Pairing of 13 active neutrons in the orbits above ¹³²Sn: quasi-spin bounds

Above a frozen core, the model keeps five levels (f7/2, p3/2, p1/2, h9/2, f5/2) at ε = 0, 0.9, 1.4, 1.6, 2 MeV, with room for 4, 2, 1, 5, 3 time-reversed pairs. Of the 13 neutrons, one in f5/2 stays unpaired (seniority 1), and its fixed energy 2 is left out. With p_j pairs in level j, and S₊ = Σ S_j₊ creating a pair in any state,
H = 1.8 p₂ + 2.8 p₃ + 3.2 p₄ + 4 p₅ − G S₊S₋, G = 0.8 MeV.
Bound the lowest energy E in this sector.

Bounds are rounded outwards (lower ones down, upper ones up), and the terms that go into them to the safe side. Gaps come from the printed numbers, unless stated otherwise.

Blocking leaves Ω = 4, 2, 1, 5, 2 places for 6 pairs. The levels are quasi-spins 2, 1, 1/2, 5/2, 1, with S_j₊S_j₋ = p_j(Ω_j − p_j + 1). The Fermi sea p = (4, 2, 0, 0, 0) gives E ≤ 3.6 − 0.8·(4·1 + 2·1) = −1.2. The total quasi-spin is ≤ 7, so its Casimir gives S₊S₋ ≤ 6·9 = 54 and E ≥ 3.6 − 0.8·54 = −39.6. The state φ that attains 54 fills each level to 3/7, and has energy (3/7)·30.4 − 43.2 ≤ −30.17.

Pair vibrations (RPA). Close the lowest level, with four pairs and energy 0. Let b = S_j₋/√Ω_j above and S_j₊/√Ω_j below. Then b†b is at most the number of excitations and [b, b†] ≤ 1, so Bogoliubov's sum of squares for true bosons, if stable, still bounds H from below. Give the bosons the coupling 0.093, and bound the other 0.707 of G by the Casimir. The modes solve
4/z + 2/(1.8 − z) + 1/(2.8 − z) + 5/(3.2 − z) + 2/(4 − z) = 1/0.093.
At z = 1.246 the left side is at most 3.211 + 3.611 + 0.644 + 2.559 + 0.727 < 1/0.093, so this chemical potential is stable, and the root below that is ≤ 0.676. Its shift from the closed level gives the zero-point energy, and the two extra pairs count at the chemical potential, so E ≥ 0 + 2·1.246 − (0.676 − 0) − 0.707·54 ≥ −36.37.

Schur complement. The state φ draws 6 of 14 places without replacement, so its energy variance is (6·8/13)·[97.52/14 − (30.4/14)²] ≤ 8.31. Orthogonal to φ the quasi-spin is ≤ 6, so S₊S₋ ≤ 5·8 and H ≥ 3.6 − 0.8·40 = −28.4. With φ's energy rounded down, the lower root of (−30.172 − E)(−28.4 − E) = 8.31 gives E ≥ −32.31.

Barta. No off-diagonal element of H is positive, so E is at least the least local energy Hψ/ψ of any ψ > 0. With the amplitude Π x_j^p_j on each placement of the 6 pairs, Hψ/ψ = Σ 2ε_j p_j − G[6 + (Σ p_j/x_j)(Σ (Ω_j − p_j) x_j)]. For x = 1, 0.856, 0.775, 0.751, 0.704, the five lowest of the 75 fillings p and the highest are
(4, 2, 0, 0, 0): 3.6 − 0.8·(6 + 6.3365·5.938) ≥ −31.301
(4, 1, 1, 0, 0): 4.6 − 0.8·(6 + 6.4586·6.019) ≥ −31.300
(0, 0, 1, 3, 2): 20.4 − 0.8·(6 + 8.126·7.214) ≥ −31.297
(0, 0, 0, 4, 2): 20.8 − 0.8·(6 + 8.1672·7.238) ≥ −31.292
(0, 0, 1, 4, 1): 19.6 − 0.8·(6 + 8.037009·7.167) ≥ −31.281
(2, 2, 0, 0, 2): 11.6 − 0.8·(6 + 7.1774·6.53) ≥ −30.695
So E ≥ −31.301.

Two-level pieces. Write H as a sum of four pieces, each with one step of the spectrum and a share of G, so that E is at least the sum of their minima. With q pairs above level k, a piece is tridiagonal in q, for two quasi-spins that Perron–Frobenius makes maximal.
k | piece | quasi-spins | q | lowest ≥
1 | 1.8 q − 0.376 S₊S₋ | 2, 5 | 2 to 6 | −13.062
2 | 1 q − 0.224 S₊S₋ | 3, 4 | 0 to 6 | −8.958
3 | 0.4 q − 0.088 S₊S₋ | 7/2, 7/2 | 0 to 6 | −3.672
4 | 0.8 q − 0.112 S₊S₋ | 6, 1 | 0 to 2 | −5.530
Piece 1 has diagonal (−4.672, −5.88, −5.584, −3.784, −0.48) and off-diagonal −0.376·(√96, √168, √180, √120). Shifted by 13.062, its pivots are 8.39, 5.56, 3.21, 1.35, 0.0083 > 0.
Piece 2 has diagonal (−1.344, −3.032, −3.824, −3.72, −2.72, −0.824, 1.968) and off-diagonal −0.224·(√48, √140, √216, √240, √200, √108). Shifted by 8.958, its pivots are 7.61, 5.61, 3.88, 2.45, 1.31, 0.501, 0.11 > 0.
Piece 4 has diagonal (−4.704, −3.904, −2.656) and off-diagonal −0.112·(√84, √80). Shifted by 5.530, its pivots are 0.826, 0.350, 0.0096 > 0.
Summing all four, E ≥ −31.222.

The projected BCS state (S₁₊ + 0.85 S₂₊ + 0.78 S₃₊ + 0.75 S₄₊ + 0.7 S₅₊)⁶|blocked⟩/6! has a squared norm of about 332, the t⁶ coefficient of (1 + t)⁴ (1 + 0.7225 t)² (1 + 0.6084 t) (1 + 0.5625 t)⁵ (1 + 0.49 t)². It has ⟨p⟩ ≈ 2.13, 0.889, 0.399, 1.90, 0.690 and, from unrounded values, Σ 2ε_j⟨p_j⟩ ≤ 11.54117 and ⟨S₊S₋⟩ ≥ 53.07466, so E ≤ 11.54117 − 0.8·53.07466 ≤ −30.9185. Barta's least and greatest local energies Hψ/ψ for a converged ψ > 0 (75 components, 20 ms) give −30.9189 ≤ E ≤ −30.9188, with ⟨p⟩ ≈ 2.13, 0.889, 0.397, 1.89, 0.689. That upper bound is a gain of 29.7188 MeV on the sea, of which this projected state misses 0.0010%.

The column G = 0.8 gives the gap from each lower bound above to −30.9188, as a share of that gain. The other two use their own gains, and retuned, unrounded bounds.
method | G = 0.2 | G = 0.8 | G = 3.2 | time
Casimir | 210% | 29% | 6.4% | <1 ms
bosons | 105% | 18% | 4.2% | 0.1 s
Schur | 154% | 4.7% | 0.033% | <1 ms
Barta | 29% | 1.3% | 0.066% | 20 ms
two-level pieces | 25% | 1.0% | 0.054% | 60 ms